Ground-state bootstrap of a soft mode with three components

On the whole of ℝ³, with ħ = 1, H = ½(p_x² + p_y² + p_z²) + V and
  V = 0.5(x² + y² + z²) + 0.25(x² + y² + z²)² + 3(x²y² + x²z² + y²z²) − 2xy.
Bound the ground energy E₀ on both sides.

Bounds, including derived ones, are rounded outwards (lower ones down, upper ones up). Widths, growth factors and percentages come from the printed numbers, and keep two significant digits.

Expanded, V = 0.25x⁴ + 3.5x²y² + 3.5x²z² + 0.25y⁴ + 3.5y²z² + 0.25z⁴ + 0.5x² − 2xy + 0.5y² + 0.5z². The ground state is invariant under z → −z, (x, y) → (−x, −y) and (x, y) → (y, x). The partial derivatives of V are
  V_x = x³ + 7xy² + 7xz² + x − 2y
  V_y = 7x²y + y³ + 7yz² − 2x + y
  V_z = 7x²z + 7y²z + z³ + z
Stationarity, ⟨[H, O]⟩ = 0, gives
  O = xp_x: ⟨p_x²⟩ = ⟨x⁴⟩ + 7⟨x²y²⟩ + 7⟨x²z²⟩ + ⟨x²⟩ − 2⟨xy⟩
  O = zp_z: ⟨p_z²⟩ = 7⟨x²z²⟩ + 7⟨y²z²⟩ + ⟨z⁴⟩ + ⟨z²⟩
So E₀ = ⟨ε⟩, with ε = 0.75x⁴ + 10.5x²y² + 10.5x²z² + 0.75y⁴ + 10.5y²z² + 0.75z⁴ + x² − 4xy + y² + z².

Every state has ⟨O†O⟩ ≥ 0, and the ground state also has ⟨O†[H, O]⟩ ≥ 0, as O cannot lower its energy. For O = ∂_x + W, with a polynomial W, these are ⟨P⟩ ≥ 0 and ⟨N⟩ ≥ 0, where
  P = xV_x + W² − W_x, N = ½V_xx − 2WV_x + 0.5|∇W|², and likewise in the other variables.

From below:
  O = ∂_x + 1.4x − 0.4y: P₁ = x⁴ + 7x²y² + 7x²z² + 2.96x² − 3.12xy + 0.16y² − 1.4
  O = ∂_y − 0.4x + 1.4y: P₂ = 7x²y² + y⁴ + 7y²z² + 0.16x² − 3.12xy + 2.96y² − 1.4
  O = ∂_z + 1.5z: P₃ = 7x²z² + 7y²z² + z⁴ + 3.25z² − 1.5
  ε − 0.5P₁ − 0.5P₂ − 0.5P₃ = 0.25x⁴ + 3.5x²y² + 3.5x²z² + 0.25y⁴ + 3.5y²z² + 0.25z⁴ − 0.56x² − 0.88xy − 0.56y² − 0.625z² + 2.15
This equals 1.73 + Σ vᵀGv, where the positive pivots of G's Gaussian elimination show that it is a sum of squares:
  v = (z², y², xy, x², 1), G = [0.25, 0.22, 0.35, 0.22, −0.3125; 0.22, 0.25, 0, 0.237, −0.28; 0.35, 0, 3.026, 0, −0.44; 0.22, 0.237, 0, 0.25, −0.28; −0.3125, −0.28, −0.44, −0.28, 0.42], pivots ≈ 0.25, 0.056, 0.85, 0.017, 0.027
  v = (yz, xz), G = [3.06, −0.35; −0.35, 3.06], pivots ≈ 3.1, 3.0
Hence E₀ ≥ 1.73.

From above:
  O = ∂_x + 3.4x − 0.2y: N₄ = −6.8x⁴ + 0.4x³y − 47.6x²y² − 47.6x²z² + 2.8xy³ + 2.8xyz² − 5.3x² + 14xy + 2.7y² + 3.5z² + 6.3
  O = ∂_y − 0.2x + 3.4y: N₅ = 2.8x³y − 47.6x²y² + 0.4xy³ + 2.8xyz² − 6.8y⁴ − 47.6y²z² + 2.7x² + 14xy − 5.3y² + 3.5z² + 6.3
  O = ∂_z + 3.4z: N₆ = −47.6x²z² − 47.6y²z² − 6.8z⁴ + 3.5x² + 3.5y² − 5.3z² + 6.28
  −ε − 0.16N₄ − 0.16N₅ − 0.16N₆ = 0.338x⁴ − 0.512x³y + 4.732x²y² + 4.732x²z² − 0.512xy³ − 0.896xyz² + 0.338y⁴ + 4.732y²z² + 0.338z⁴ − 1.144x² − 0.48xy − 1.144y² − 1.272z² − 3.0208
This equals −4.3 + Σ vᵀGv:
  v = (z², y², xy, x², 1), G = [0.338, 0.301, 0.132, 0.301, −0.636; 0.301, 0.338, −0.256, 0.305, −0.572; 0.132, −0.256, 4.122, −0.256, −0.24; 0.301, 0.305, −0.256, 0.338, −0.572; −0.636, −0.572, −0.24, −0.572, 1.2792], pivots ≈ 0.34, 0.070, 2.1, 0.035, 0.081
  v = (yz, xz), G = [4.13, −0.58; −0.58, 4.13], pivots ≈ 4.1, 4.0
Hence E₀ ≤ 4.3.

Give weight 1 to x, y and z and weight 2 to each momentum. Both conditions, for all O up to a total weight, and stationarity, for products of two such O, form a semidefinite program in the moments. Its least and greatest ⟨H⟩ bound E₀, and its duals are checked exactly. The width between the bounds is relative to the zero-point energy, E₀ − min V ≈ 2.63.

constraints | free moments | lower | upper | width | seconds
⟨V⟩ with position moments only | 9 | −0.0626 | none | — | 0.04
weight 2, without ⟨O†[H, O]⟩ ≥ 0 | 9 | 1.76 | none | — | 0.05
weight 2 (13 operators) | 9 | 1.76 | 4.14 | 0.90 | 0.09
weight 3 (32 operators) | 22 | 2.5648 | 2.655 | 0.034 | 0.2
weight 4 (71 operators) | 43 | 2.571756 | 2.5733 | 5.9×10⁻⁴ | 0.5
weight 5 (140 operators) | 81 | 2.57184028 | 2.5718454 | 1.9×10⁻⁶ | 2
weight 6 (259 operators) | 137 | 2.57184079 | 2.57184083 | 1.5×10⁻⁸ | 18

Trial states give E₀ ≤ 2.649 (Hartree product) and E₀ ≤ 2.57184080 (24 oscillator states a variable). The bootstrap's upper bound passes the first at weight 4.

With constraints left out at weight 4, each bound's distance from the opposite end of the best interval, [2.57184079, 2.57184080], grows by the factor in brackets:

restriction | lower | upper
no product of two momenta | 2.57111 (×8.6) | 2.5734 (×1.1)
no O above weight 2 mixes variables | 1.99 (×6900) | 3.84 (×870)
⟨O†O⟩ only without momenta | 2.15 (×5000) | 2.77 (×140)
⟨O†O⟩ only to weight 3 | 2.5652 (×78) | 2.601 (×20)
no O of weight 4 acts on z | 2.5698 (×24) | 2.621 (×34)

The same constraints bound other means. The further columns are uncertified.

mean of | certified at weight 4 | a loose optimum at weight 2, without ⟨O†[H, O]⟩ ≥ 0 | Hartree product state
x² | [0.24454, 0.24544] | 0.39 | 0.23
z² | [0.23218, 0.23300] | 0.34 | 0.23
xy | [0.04235, 0.04319] | 0.11 | 0 within 10⁻⁴
y²z² | [0.04997, 0.05022] | 0 within 10⁻⁴ | 0.052
x⁴ | [0.1776, 0.1788] | 0.41 | 0.15
p_x² | [1.07445, 1.07541] | 0.69 | 1.10

The covariance of x and y is in [0.04235, 0.04319], so they are correlated. A Gaussian with variances 0.23, 0.23 and 0.23 gives E₀ ≤ 2.6500, above the best upper bound by 3.0% of the zero-point energy. The harmonic approximation min V + ½Σω, with min V ≈ −0.063 and ω ≈ 1.41, 1.58, 1.66, gives 2.262, which is provably too low.